Energy bounds for the spin-3/2 Heisenberg chain with copper-mean bonds

An infinite chain has spins Sₙ of length 3/2 (ħ = 1). A bond of type A adds 0.25 Sₙ·Sₙ₊₁ to H, and one of type B adds Sₙ·Sₙ₊₁. The letters are those of the infinite word that A → ABB, B → A generates. Bound the ground-state energy per site, e.

Bounds are rounded outwards (lower ones down, upper ones up). Gaps come from the printed bounds.

The word begins ABBAAABBABBABBAAABBAAABB. The letter counts transform by [[1, 1], [2, 0]], with leading eigenvalue 2, so A and B have frequencies 1/2 and 1/2. Counting longer words in the substituted ones gives theirs likewise. Share each term equally among the windows of three spins that hold it. H is the sum of the windows' operators, so e is at least the mean of their lowest levels.

bonds | frequency | operator | lowest level
AA | 1/4 | 0.125 S₁·S₂ + 0.125 S₂·S₃ | −0.75
AB | 1/4 | 0.125 S₁·S₂ + 0.5 S₂·S₃ | −2.00921
BA | 1/4 | 0.5 S₁·S₂ + 0.125 S₂·S₃ | −2.00921
BB | 1/4 | 0.5 S₁·S₂ + 0.5 S₂·S₃ | −3

So e ≥ −1.9422.

On four spins equal shares give −1.9510. Shares may depend on the word, if they still add up along the chain. These optimized and rounded ones do better:

bonds | frequency | operator | lowest level
AAA | 1/8 | 0.1 S₁·S₂ + 0.1 S₂·S₃ + 0.05 S₃·S₄ | −0.7553
AAB | 1/8 | 0.1 S₁·S₂ + 0.2 S₂·S₃ + 0.1 S₃·S₄ | −1.2
ABB | 1/4 | 0.5 S₂·S₃ + 0.4 S₃·S₄ | −2.7059
BAA | 1/8 | 0.1 S₁·S₂ + 0.1 S₂·S₃ + 0.05 S₃·S₄ | −0.7553
BAB | 1/8 | 0.1 S₁·S₂ + 0.2 S₂·S₃ + 0.1 S₃·S₄ | −1.2
BBA | 1/4 | 0.4 S₁·S₂ + 0.5 S₂·S₃ + 0.05 S₃·S₄ | −2.8514

So e ≥ −1.8782.

From above, cut the chain into blocks in symmetrized ground states, so that cut bonds average to zero. For example, open blocks have ground energies −0.938 for A, −3.750 for B, −2.295 for AAA, −4.912 for AAB, −6.765 for ABB and −7.647 for BAB. Optimized cuts give e ≤ −1.171 for blocks of up to 2 spins, −1.672 for 4, −1.716 for 6 and −1.742 for 8. With up to six, the main blocks are BBABB (38% of the spins), ABBAA (19%) and AABBA (14%). After 10 substitutions A and B become blocks of 1365 and 683 spins that tile the chain with the frequencies of A and B. On them, matrix-product states of bond dimension 16 have energies of at most −2462.99 and −1231.95, so the mean energy over the mean length gives e ≤ −1.804.

In the optimized lower bounds below, each window may pass to the next any operator on their common spins, which can beat the shares printed above. A gap is the distance to −1.804, as a fraction of |e| ≈ 1.804.

spins | words | equal shares | gap | optimized | gap | time
3 | 4 | −1.9422 | 7.7% | −1.9422 | 7.7% | 0.3 s
4 | 6 | −1.9510 | 8.1% | −1.87501 | 3.9% | 0.8 s
5 | 7 | −1.884 | 4.4% | −1.833 | 1.6% | 4 s

Hence −1.833 ≤ e ≤ −1.804. The lower bound comes from the optimized windows of five spins in this table, by a separate certificate that is not printed.